Anticommutation bounds for the XY model on a ring of 6

With Pauli matrices X, Y, Z on 6 sites, H is the sum of
3XᵢXⱼ − YᵢYⱼ on i–j = 1–2, 1–6, 2–3, 3–4, 4–5, 5–6
Bound its lowest eigenvalue E₀.

Bounds, including those on the stars' eigenvalues, are rounded outwards (lower ones down, upper ones up). Percentages come from the printed bounds.

The 12 terms alone give E₀ ≥ −6×3 − 6×1 = −24. If strings P anticommute in pairs, (Σ cP)² = Σ c². Split H into such groups, and add up their minima:
  3X₁X₂ − Y₁Y₆ ≥ −√10
  −Y₁Y₂ + 3X₂X₃ ≥ −√10
  3X₁X₆ − Y₅Y₆ ≥ −√10
  −Y₂Y₃ + 3X₃X₄ ≥ −√10
  −Y₃Y₄ + 3X₄X₅ ≥ −√10
  −Y₄Y₅ + 3X₅X₆ ≥ −√10
So E₀ ≥ −6×√10 ≥ −18.974.

Or split H into stars, each with half of each of one site's bonds. Their lowest eigenvalues are at least −3.163 for {1…6}, so E₀ ≥ −18.978.

From above, take a stabilizer state with X₁X₂ = X₁X₆ = X₂X₃ = X₃X₄ = X₄X₅ = −1. Then X₅X₆ = X₁X₂·X₁X₆·X₂X₃·X₃X₄·X₄X₅ = −1. The other 6 terms average 0, as each anticommutes with one of these (Y₁Y₂ with X₁X₆, Y₁Y₆ with X₁X₂, Y₂Y₃ with X₁X₂, Y₃Y₄ with X₂X₃, Y₄Y₅ with X₃X₄, Y₅Y₆ with X₁X₆). So E₀ ≤ −6×3 = −18.

Diagonalization certifies −18.58301 ≤ E₀ ≤ −18.58300. Relative to that upper bound, the groups are 2.1% off, the stars 2.1% and the stabilizer state 3.1%. A moment bound minimizes ⟨H⟩ requiring only ⟨O†O⟩ ≥ 0, for O in the span of 1 and:
  the 18 single Paulis (9 moments after symmetry): no gain over −24
  the 12 terms, knowing only which anticommute (Lovász): E₀ ≥ −18.974, 2.1% off
  the terms, with their true products (11 moments): E₀ ≥ −18.974, 2.1% off
  + all strings on a site or bond (36 moments): E₀ ≥ −18.755, 0.93% off
  + products of touching terms (44 moments): E₀ ≥ −18.58301, <0.001% off
  + products of any two terms (53 moments, 0.1 s): E₀ ≥ −18.58301, <0.001% off

Uncertified means of each type of term:
term | Lovász | last relaxation | a ground state
XX | −0.949 | −0.963 | −0.963
YY | 0.316 | 0.207 | 0.207